Ground-state energy of a 4:1 mixture of point ions with Z = 1 and 2 in 2 dimensions

Classical point ions of the species P and Q, with charges Z = 1 and 2, fill a plane in the proportions 4:1. The pair energy is Z_i Z_j/r. A rigid background of charge density −1 neutralizes them, so a formula unit takes the area 6. Bound E₀, the infimum of the energy per formula unit P₄Q over all periodic arrangements, with any cell.

Bounds are rounded outwards (lower ones down, upper ones up). Gaps and other differences come from the printed bounds.

Write 1/r = ∫ exp(−τr²) dτ/√(πτ). Each Gaussian is nonnegative and so is its transform, so it contributes at least the larger of 0 and ½[6π/τ − 8], from the mean density and ΣZ² = 8, before the background removes the first term. They cross at τ = (3/4)π. Integrating gives Onsager's smearing bound, E₀ ≥ −2 × 8 × √(3/4) ≥ −13.857.

Neutral crystals can coexist as thick slabs, and their energies add. The table gives Ewald energies per particle. It has the pure crystals and the best compounds tried (overall or for this composition), whose free parameters are tuned within a range.
formula | structure type | if unmixed | change | value, at most
P | triangular | – | – | −1.960515
Q | triangular | – | – | −5.545176
PQ₂ | double rows (b/a = 4.32) | −4.350289 | 0.0026 | −4.347690
P₂Q | centred honeycomb | −3.155402 | −0.0011 | −3.156513
P₂Q | double rows (b/a = 2) | −3.155402 | −0.00011 | −3.155513
P₄Q | squares in squares | −2.677447 | −0.00063 | −2.678081
The lowest combination with the right composition is 2 P + P₂Q, with E ≤ −13.3905. Here P₂Q is p6mm with a = 2.149, Q at (0, 0), P at (1/3, 2/3).

More generally, replace each pair energy by a smooth h_ij(r) that is no larger. If the matrix of Fourier transforms ĥ_ij(k) is positive semidefinite, the sum of h over all pairs and self-pairs is a sum of squares over k, so keeping k = 0 alone gives E₀ ≥ [Σ n_i n_j ∫(h_ij − v_ij)/6 − Σ n_i h_ii(0)]/2, where n = 4, 1 and v_ij is the true pair energy. A semidefinite program takes h_ij as a Gaussian-smoothed pair energy plus a polynomial in r² times a Gaussian, and interval arithmetic verifies it. Its dual is the relaxed optimum, a set of neighbour shells (uncertified, and counted only above 0.02 neighbours) that no crystal need have. The table has the nearest shell of each kind of pair. Gaps are relative to the size of the upper bound.
method | P around P | Q around P | Q around Q | lower bound | gap | seconds (per Gaussian width)
Gaussians | – | – | – | −13.857 | 3.5% | –
degree 3 | 4.88 at 1.10 | 1.72 at 1.34 | – | −13.4367 | 0.35% | 0.2
degree 7 | 3.95 at 1.09 | 1.82 at 1.29 | 4.02 at 2.40 | −13.4146 | 0.18% | 0.2
degree 15 | 3.9 at 1.09 | 1.81 at 1.29 | 1.96 at 2.41 | −13.4130 | 0.17% | 0.5
degree 25 | 3.9 at 1.09 | 1.8 at 1.29 | 0.91 at 2.40 | −13.4129 | 0.17% | 0.9
So −13.4129 ≤ E₀ ≤ −13.3905. For comparison, P has 6 P around P at 1.07; P₂Q has 3 P around P at 1.24, 3 Q around P at 1.24 and 6 Q around Q at 2.15.

Do the species mix? For one species with Z = 1 at density 1, the same method proves an energy ε of at least −1.9605158 per particle. By scaling, a fully separated state, whatever its crystals, has E ≥ Σ n Z^(3/2) ε ≥ −13.3873, and the pure crystals above give E ≤ −13.3872. The combination above is lower, so mixing saves between 0.0032 and 0.0257 per formula unit.